Positive operators on two qubits: is AB + BA ≥ 0?

X, Y, Z are Pauli matrices, and a string is a product of them. Show that A and B are nonnegative, and decide whether AB + BA ≥ 0, as it would be for numbers.
  (a) A = 6 + X₁X₂ + 4Z₁X₂ + X₁Z₂; B = 4 + 2X₁ − 2X₁X₂
  (b) A = 5 + X₁X₂ − Z₁X₂ − 3X₁Z₂; B = 5 + 4X₁ − X₁X₂
  (c) A = 6 − X₁X₂ − Z₁X₂ − 3X₁Z₂; B = 4 + X₁ − 3X₁X₂
  (d) A = 6 − 3X₁X₂ + Z₁X₂ − X₁Z₂; B = 4 + X₁ − 3X₁X₂

Bounds are rounded outwards (lower ones down, upper ones up).

(a) A sum Σ aP of mutually anticommuting strings squares to Σ a², so it is at least −√(Σ a²). Splitting the terms into such groups,
  X₁X₂ + 4Z₁X₂ ≥ −√(1 + 16) = −√17
  X₁Z₂ ≥ −1
and A ≥ 5 − √17 ≥ 0.87. Likewise
  2X₁ − 2X₁X₂ ≥ −4 (term by term)
and B ≥ 0. If A and B commuted, that would settle it. But AB − BA = 16iY₁X₂ − 16iY₁ − 4iY₂.

Anticommuting pairs drop out of the symmetric product: AB + BA = 44 + 4X₂ − 16X₁X₂ + 32Z₁X₂ + 4Z₂ + 8X₁Z₂ + 24X₁. The question is whether M = AB + BA = 44 + 4H is nonnegative, where H = X₂ − 4X₁X₂ + 8Z₁X₂ + Z₂ + 2X₁Z₂ + 6X₁.

Take the state (unnormalized, with Z = 1 on ↑):
  3|↑↑⟩ − 3|↑↓⟩ − 2|↓↑⟩ + |↓↓⟩ on sites 1 and 2, with ⟨X₁⟩ = −18/23, ⟨X₂⟩ = −22/23, ⟨Z₂⟩ = 3/23, ⟨X₁X₂⟩ = 18/23, ⟨X₁Z₂⟩ = −6/23, ⟨Z₁X₂⟩ = −14/23
This gives ⟨H⟩ = −22/23 − 4·(18/23) + 8·(−14/23) + 3/23 + 2·(−6/23) + 6·(−18/23) = −323/23 ≤ −14.0434. Then ⟨M⟩ = 44 + 4·(−323/23) = −280/23 ≤ −12.1739, so the inequality is false. M's least eigenvalue (uncertified) is about −12.322.

(b) Grouping the terms,
  X₁X₂ − 3X₁Z₂ ≥ −√(1 + 9) = −√10
  −Z₁X₂ ≥ −1
and A ≥ 4 − √10 ≥ 0.83. Likewise
  4X₁ − X₁X₂ ≥ −5 (term by term)
and B ≥ 0. But AB − BA = −8iY₁X₂ + 2iY₁ + 6iY₂.

Now AB + BA = 48 + 8X₂ − 10Z₁X₂ − 24Z₂ − 30X₁Z₂ + 40X₁. The question is whether M = AB + BA = 48 + 2H is nonnegative, where H = 4X₂ − 5Z₁X₂ − 12Z₂ − 15X₁Z₂ + 20X₁.

Take the state:
  |↑↑⟩ − 6|↑↓⟩ − 5|↓↑⟩ + 7|↓↓⟩ on sites 1 and 2, with ⟨X₁⟩ = −94/111, ⟨X₂⟩ = −82/111, ⟨Z₂⟩ = −59/111, ⟨X₁Z₂⟩ = 2/3, ⟨Z₁X₂⟩ = 58/111
This gives ⟨H⟩ = 4·(−82/111) − 5·(58/111) − 12·(−59/111) − 15·(2/3) + 20·(−94/111) = −2900/111 ≤ −26.1261. Then ⟨M⟩ = 48 + 2·(−2900/111) = −472/111 ≤ −4.2522, so the inequality is false. M's least eigenvalue is about −4.384.

(c) Grouping the terms,
  −X₁X₂ − 3X₁Z₂ ≥ −√(1 + 9) = −√10
  −Z₁X₂ ≥ −1
and A ≥ 5 − √10 ≥ 1.83. Likewise
  X₁ − 3X₁X₂ ≥ −4 (term by term)
and B ≥ 0. But AB − BA = −2iY₁X₂ + 6iY₁ + 18iY₂.

Now AB + BA = 54 − 2X₂ − 44X₁X₂ − 8Z₁X₂ − 6Z₂ − 24X₁Z₂ + 12X₁. The question is whether M = AB + BA = 54 + 2H is nonnegative, where H = −X₂ − 22X₁X₂ − 4Z₁X₂ − 3Z₂ − 12X₁Z₂ + 6X₁.

Take the state:
  2|↑↑⟩ − 6|↑↓⟩ − 5|↓↑⟩ + 5|↓↓⟩ on sites 1 and 2, with ⟨X₁⟩ = −8/9, ⟨X₂⟩ = −37/45, ⟨Z₂⟩ = −16/45, ⟨X₁X₂⟩ = 8/9, ⟨X₁Z₂⟩ = 4/9, ⟨Z₁X₂⟩ = 13/45
This gives ⟨H⟩ = 37/45 − 22·(8/9) − 4·(13/45) − 3·(−16/45) − 12·(4/9) + 6·(−8/9) = −1327/45 ≤ −29.4888. Then ⟨M⟩ = 54 + 2·(−1327/45) = −224/45 ≤ −4.9777, so the inequality is false. M's least eigenvalue is about −4.999.

(d) Grouping the terms,
  −3X₁X₂ + Z₁X₂ ≥ −√(9 + 1) = −√10
  −X₁Z₂ ≥ −1
and A ≥ 5 − √10 ≥ 1.83. Likewise
  X₁ − 3X₁X₂ ≥ −4 (term by term)
and B ≥ 0. But AB − BA = 2iY₁X₂ − 6iY₁ + 6iY₂.

Now AB + BA = 66 − 6X₂ − 60X₁X₂ + 8Z₁X₂ − 2Z₂ − 8X₁Z₂ + 12X₁. The question is whether M = AB + BA = 66 + 2H is nonnegative, where H = −3X₂ − 30X₁X₂ + 4Z₁X₂ − Z₂ − 4X₁Z₂ + 6X₁.

Take the state:
  4|↑↑⟩ − 4|↑↓⟩ − 3|↓↑⟩ + 4|↓↓⟩ on sites 1 and 2, with ⟨X₁⟩ = ⟨X₂⟩ = −56/57, ⟨Z₂⟩ = −7/57, ⟨X₁X₂⟩ = 56/57, ⟨X₁Z₂⟩ = 8/57, ⟨Z₁X₂⟩ = −8/57
This gives ⟨H⟩ = −3·(−56/57) − 30·(56/57) + 4·(−8/57) + 7/57 − 4·(8/57) + 6·(−56/57) = −635/19 ≤ −33.4210. Then ⟨M⟩ = 66 + 2·(−635/19) = −16/19 ≤ −0.8421, so the inequality is false. M's least eigenvalue is about −0.858.